Three different atoms in a one-dimensional trap

Atoms A, B and C of masses 4, 1 and 1 move on a continuous line, each in a harmonic trap with ħ = ω = 1. Pairs repel by gδ(x − x′), with g(AB) = 2, g(AC) = 5 and g(BC) = 10. E is the lowest level of odd parity of the internal motion, without the centre of mass's ½.

Bounds are rounded outwards (lower ones down, upper ones up). Gaps come from the printed numbers.

In mass-scaled coordinates this is a plane oscillator, where a pair of reduced mass μ makes a δ line of strength γ = g√μ: 2√(4/5) = 1.7889 for AB, 5√(4/5) = 4.4721 for AC and 10√(1/2) = 7.0711 for BC. Each ordering fills a wedge of angle φ, with cos²φ = (4/5) × (4/5)/4² = 1/25 (78.463°) for BAC, cos²φ = (4/5) × (1/2)/1² = 2/5 (50.768°) for ABC and cos²φ = (4/5) × (1/2)/1² = 2/5 (50.768°) for ACB. Free levels are 2, 2, 4, 4, 4, 4, 6, 6, …, and hard cores on all three pairs give 1 + 180°/78.463° in BAC, so 2 ≤ E ≤ 3.295.

In the free states with (1, 0) and (0, 1) quanta along and across AB, √π V = 1.7889 × [[1, 0], [0, 0]] + 4.4721 × [[1/25, 0.1960], [0.1960, 24/25]] + 7.0711 × [[2/5, −0.4899], [−0.4899, 3/5]] ≈ [[4.796, −2.588], [−2.588, 8.536]], with eigenvalues 3.473 and 9.859, so first order estimates 2 + 3.473/√π = 3.959, beyond even the hard-core value.

Weinstein weakens each line by letting it act on only n Hermite modes. With G their free resolvent, each negative eigenvalue of 1/γ + G(ε) is a level lifted above ε. Take ε = 2.83 and the mode x exp(−x²/2), which leaves 1.33 for the motion across. On one line G = Γ(−0.415)/2Γ(0.085) = −0.16306. Between lines whose directions differ by θ, √π G = Σⱼ C(2j, j) 4⁻ʲ cos²ʲ⁻¹θ (cos²θ − 2j sin²θ)/(2j + 2 − ε):
AB and AC, θ = 78.463°: √(1/25) × [−1/0.83 − (47/50)/1.17 − (57/1000)/3.17 − 0.00286/5.17 − 0.000134/7.17 + …], so the whole series gives G = −0.22870
AB and BC, θ = 50.768°: √(2/5) × [−1/0.83 − (2/5)/1.17 − (3/10)/3.17 − (4/25)/5.17 − (77/1000)/7.17 + …], so G = −0.60272
AC and BC, θ = 180° − 50.768°: −√(2/5) × [−1/0.83 − (2/5)/1.17 − (3/10)/3.17 − (4/25)/5.17 − (77/1000)/7.17 + …], so G = 0.60272.
On AB, AC and BC, 1/γ + G = [[0.55902 − 0.16306, −0.22870, −0.60272], [−0.22870, 0.22361 − 0.16306, 0.60272], [−0.60272, 0.60272, 0.14142 − 0.16306]], with eigenvalues −0.683, −0.0012 and 1.12. Of two free levels under 2.83, none can stay, so E ≥ 2.83. At 2.88, [[0.447, −0.225, −0.584], [−0.225, 0.112, 0.584], [−0.584, 0.584, 0.030]] lifts one of two, too few.

Rayleigh–Ritz with polynomials in each wedge's polar coordinates gives upper bounds. Gaps are relative to the shift from 2, about 0.837.
n | trial functions | lower | upper | gap | time
1 | 6 | 2.83 | 3.06 | 27% | 0.097 s
2 | 18 | 2.8363 | 2.8404 | 0.49% | 0.11 s
4 | 60 | 2.83694 | 2.83708 | 0.017% | 0.13 s
8 | 126 | 2.837043 | 2.837070 | 0.0032% | 0.19 s
16 | 270 | 2.8370634 | 2.8370686 | 0.00062% | 0.39 s
32 | 432 | 2.8370674 | 2.8370686 | 0.00014% | 1.0 s
So 2.8370674 ≤ E ≤ 2.8370686. Eight modes give 2.292 without AB (whose trial ⟨V⟩ is 0.235), 2.234 without AC (whose trial ⟨V⟩ is 0.100) and 2.474 without BC (whose trial ⟨V⟩ is 0.005).

The same methods enclose the other low levels of this symmetry.
level | free | bounds (lower at n = 8) | all cores hard
second | 2 | [3.809743, 3.809825] | 1 + 180°/50.768° ≈ 4.546 in ABC
third | 4 | [4.280796, 4.280803] | 1 + 180°/50.768° ≈ 4.546 in ACB
fourth | 4 | [4.775212, 4.775293] | 3 + 180°/78.463° ≈ 5.294 in BAC
fifth | 4 | [5.166629, 5.166633] | 1 + 360°/78.463° ≈ 5.588 in BAC
sixth | 4 | [5.72582, 5.72623] | 3 + 180°/50.768° ≈ 6.546 in ABC

Scaling all couplings:
g(AB), g(AC), g(BC) | lower at n = 16 | upper
0.2, 0.5, 1 | 2.1724909 | 2.1724911
1, 2.5, 5 | 2.5892808 | 2.5892834
4, 10, 20 | 3.0388845 | 3.0388911
20, 50, 100 | 3.2413622 | 3.2413698